Bound states of a network with nine attractive vertices and four leads

The wires are AB, BC, CE, EF, EG, FH, FI, HJ, HK, JK, KL of length 1; AD of length 2. Half-infinite leads start at C, F, I and K. A continuous ψ has the energy ∫ψ′² + Σαψ(vertex)², with α = −2 at B, H, I and J; α = −1 at A, D, F, G and K; α = 0 at E and L; α = 1 at C. Count the levels λ = −κ² below the continuum, and bound them.

Bounds on λ and κ are rounded outwards (lower ones down, upper ones up), and for the supersolution κ coth κℓ is rounded down and κ/sinh κℓ up. Percentages and factors come from the printed bounds, and are rounded up.

For given vertex values, named after the vertices, the least energy is approached with ψ linear on the wires and nearly constant on the leads:

A²/2 + 3C² − D²/2 + 3E² + 2F² + H² − I² + 2K² + L² − 2AB − AD − 2BC − 2CE − 2EF − 2EG − 2FH − 2FI − 2HJ − 2HK − 2JK − 2KL
= −(1/2)(D + A)² + (A − B)² − (B + C)² + 4(C − E/4)² − (I + F)² + (L − K)² + (11/4)(E − 4F/11 − 4G/11)² − (4/11)(G + F)² + 3(F − H/3)² + (2/3)(H − 3J/2 − 3K/2)² − (3/2)(J + 5K/3)² + (11/3)K².

With five negative squares, there are exactly five negative levels.

Cutting every wire at its midpoint lowers all levels, and forcing ψ = 0 at a vertex's neighbours raises the lowest. Either way, each attractive vertex is left at the centre of a star, whose κ solves one equation.

vertex | cut star | pinned star
A | κ[tanh(κ/2) + tanh(κ)] = 1, κ ≤ 0.888 | unbound: Σ1/ℓ = 3/2 ≥ 1
B, J | κ[2 tanh(κ/2)] = 2, κ ≤ 1.544 | unbound: Σ1/ℓ = 2 ≥ 2
D | κ[tanh(κ)] = 1, κ ≤ 1.2 | κ[coth(2κ)] = 1, κ ≥ 0.957
F, K | κ[1 + 3 tanh(κ/2)] = 1, κ ≤ 0.553 | unbound: Σ1/ℓ = 3 ≥ 1
G | κ[tanh(κ/2)] = 1, κ ≤ 1.544 | unbound: Σ1/ℓ = 1 ≥ 1
H | κ[3 tanh(κ/2)] = 2, κ ≤ 1.223 | unbound: Σ1/ℓ = 3 ≥ 2
I | κ[1 + tanh(κ/2)] = 2, κ ≤ 1.279 | κ[1 + coth(κ)] = 2, κ ≥ 0.796

So −2.39 ≤ λ₁ ≤ −0.915.

For given vertex values, the least energy plus κ²∫ψ² is a quadratic form. Its matrix Q has the diagonal α + κ×(leads) + Σκ coth κℓ and the off-diagonals −κ/sinh κℓ. At κ = 1.12, (κ coth κℓ, κ/sinh κℓ) is (1.386, 0.818) for ℓ = 1; (1.145, 0.242) for ℓ = 2. Rounded down and applied to (33, 45, 9, 56, 7, 11, 15, 31, 18, 52, 18, 11), Q gives

A: 1.531×33 − 0.818×45 − 0.242×56 = 0.161
B: 0.772×45 − 0.818×(33 + 9) = 0.384
C: 4.892×9 − 0.818×(45 + 7) = 1.492
D: 0.145×56 − 0.242×33 = 0.134
E: 4.158×7 − 0.818×(9 + 11 + 15) = 0.476
F: 4.278×11 − 0.818×(7 + 31 + 18) = 1.25
G: 0.386×15 − 0.818×7 = 0.064
H: 2.158×31 − 0.818×(11 + 52 + 18) = 0.64
I: 0.506×18 − 0.818×11 = 0.11
J: 0.772×52 − 0.818×(31 + 18) = 0.062
K: 4.278×18 − 0.818×(31 + 52 + 11) = 0.112
L: 1.386×11 − 0.818×18 = 0.522

Such a positive vector with no negative row (a supersolution) makes Q positive semidefinite, so λ₁ ≥ −1.2544. In general Q has one negative pivot for each level below −κ². Take the pivots from A to L.

At κ = 1.115 they are 1.52, 0.327, 2.83, 0.013, 3.22, 4.06, 0.164, 1.97, 0.307, 0.410, 0.531, 0.119, and at 1.114 the negative one is L's −0.023, so −1.2433 ≤ λ₁ ≤ −1.2409.
At κ = 1.11 they are 1.52, 0.317, 2.75, −0.00031, 37.3, 4.23, 0.362, 1.98, 0.319, 0.408, 0.515, 0.071, and at 1.109 the negative ones are D's −0.0031 and L's −0.076, so −1.2321 ≤ λ₂ ≤ −1.2298.
At κ = 0.945 they are 1.27, −0.027, 32.5, 0.127, 3.59, 3.58, 0.061, 1.59, −0.064, 0.382, 0.743, 0.274, and at 0.944 the negative ones are B's −0.029, I's −0.068 and L's −0.037, so −0.8931 ≤ λ₃ ≤ −0.8911.
At κ = 0.886 they are 1.19, −0.155, 9.40, 0.017, 2.79, 3.36, −0.051, 1.62, −0.0032, 1.53, 4.65, 1.08, and at 0.885 the negative ones are B's −0.16, G's −0.061, I's −0.019 and L's −4.0, so −0.7850 ≤ λ₄ ≤ −0.7832.
At κ = 0.821 they are 1.10, −0.299, 6.93, −0.066, 3.69, 3.25, −0.017, 1.61, 0.0044, −0.135, 18.7, 1.17, and at 0.82 the negative ones are B's −0.30, D's −0.067, G's −0.018, I's −0.0089 and J's −0.0086, so −0.6741 ≤ λ₅ ≤ −0.6724.

Against those upper bounds, κ² of the deepest cut stars overstates the binding energies by at most 93%, 94%, a factor of 2.7, a factor of 2.1 and a factor of 2.3, and the supersolution, with κ set just above the numerical ground state's, overstates the first by at most 1.1%.

With R the inverse of the zero-energy form's matrix, changing one α by −1/Rᵥᵥ makes that form singular, and a level passes through zero.

vertex | α | Rᵥᵥ | the count becomes
A | −1 | 1/4 | 6 for α < −5
B | −2 | −3/4 | 4 for α ≥ −2/3
C | 1 | 1/4 | 6 for α < −3
D | −1 | −7/4 | 4 for α ≥ −3/7 ≈ −0.429
E | 0 | 0 | 5 for every α
F | −1 | 4/11 | 6 for α < −15/4
G | −1 | −105/44 | 4 for α ≥ −61/105 ≈ −0.581
H | −2 | 3/11 | 6 for α < −17/3
I | −2 | −7/11 | 4 for α ≥ −3/7 ≈ −0.429
J | −2 | 1/11 | 6 for α < −13
K | −1 | 3/11 | 6 for α < −14/3
L | 0 | 14/11 | 6 for α < −11/14 ≈ −0.786